One proton and two neutrons in the 0d5/2 shell with a Gaussian force: bounds on the lowest I = 7/2, T = 1/2 level

One proton and two neutrons occupy one j = 5/2 orbit, a finite basis of 12 states, as in the simplest model of ¹⁹F on a ¹⁶O core. In MeV,
H = −2 n₀ − 1.1 n₁ − 0.5 n₂ − 0.68 n₃ − 0.24 n₄ − 1.22 n₅,
where n_J counts the pairs of angular momentum J = 0, …, 5 (isospin 1 for even J, 0 for odd). The pair energies come, scaled and rounded, from an attraction ∝ exp(−r²/μ²) that acts only in even partial waves, with μ = 0.5 in units of the oscillator length. Bound E, the lowest of the two levels with total spin I = 7/2 and isospin T = 1/2.

Bounds are rounded outwards (lower ones down, upper ones up). Gaps and percentages come from the printed numbers.

⟨H⟩ depends only on the mean n_J ≥ 0, so minimizing it under any conditions that every state obeys bounds E from below. There are 3·2/2 = 3 pairs, so E ≥ 3·(−2) = −6. Written as a sum over pairs, T² fixes Y = n₀ + n₂ + n₄ at T(T + 1)/2 + 3·3·1/8 = 3/2. Likewise I² fixes X = 2 n₁ + 6 n₂ + 12 n₃ + 20 n₄ + 30 n₅ at I(I + 1) + 3·1·j(j + 1) = 63/4 + 105/4 = 42. These sum rules give −4.818, at n₀ = 3/2, n₁ = 3/28 and n₅ = 39/28.

The square of the rank-k multipole operator (k = 2, …, 5) can't be negative. Recoupled into pairs, it is G_k = 3 + 2 Σ R_k(J) n_J ≥ 0, with R_k(J) = −6(−1)^J{5/2 5/2 J; 5/2 5/2 k} (a 6j symbol). The isovector one (k ≥ 1) is G′_k = 9 + 2 (Σ_(J even) − 3 Σ_(J odd)) R_k(J) n_J ≥ 0. The SO(5) quasi-spin Casimir gives n₀ = [(3 − v)(15 − v)/4 + t(t + 1) − 3/4]/6 at seniority v and reduced isospin t. State counting allows (v, t) = (3, 1/2), so n₀ = 0.

Of these 10 inequalities the minimum violates one. Each step imposes the violated one that raises the bound most.
1. Imposing n₀ ≤ 0 gives E ≥ −2.529, at n₁ = 3/7, n₂ = 3/2 and n₅ = 15/14.
Now all 10 hold. The linear program's multipliers give a certificate, in which no term after the first is negative in this sector. Using Σ n_J = 3,
H = −177/70 + (81/175) n₃ + (8/25) n₄ + (267/175) (−n₀) + (108/175) (Y − 3/2) − (3/700) (X − 42) ≥ −177/70.
Leaving out one group at a time, the linear program falls to −4.818 without seniority, and can spare the G′_k, the even-rank G_k or the odd-rank G_k.

Trial states in this sector bound E from above. One of greatest G₂, with n_J ≈ 0, 0.50, 1.28, 0.05, 0.22, 0.94, gives E ≤ −2.433. The best I = 7/2, T = 1/2 vector in 6 determinants (5 ms), with n_J ≈ 0, 0.45, 1.35, 0.09, 0.15, 0.96, gives E ≤ −2.437. The best vector's excess of 0.092 MeV over −2.529 comes from the certificate's terms (multiplier times value in the unrounded state), led by (8/25)·0.153 for n₄ (53%) and (81/175)·0.0914 for n₃ (46%). The other 1% is rounding.

For O of the form a†a†a† (T1) or a†a†a (T2), the three-body terms of O†O + OO† ≥ 0 cancel, which leaves 25 matrix conditions on the n_J, of size ≤ 6. Step 1 satisfies them all, so they gain nothing.
conditions | E ≥ | gap | time
sum rules | −4.818 | 135% | <1 ms
linear program | −2.529 | 5.2% | <1 ms
+ T1 | −2.529 | 5.2% | 10 ms
+ T2 | −2.529 | 5.2% | 30 ms
Gaps to the upper bound are shares of the 1.76 MeV spread of the pair energies. So −2.529 ≤ E ≤ −2.437 MeV.

Adding ⟨H⟩ ≤ −2.43 and extremizing each n_J encloses its mean in the true lowest state.
J | linear program
0 | 0.00 to 0.00
1 | 0.29 to 0.59
2 | 1.19 to 1.50
3 | 0.00 to 0.22
4 | 0.00 to 0.31
5 | 0.91 to 1.08
An average state of this isospin has n₂ = 0.5, so the lowest one has at least 2.3 times as many J = 2 pairs.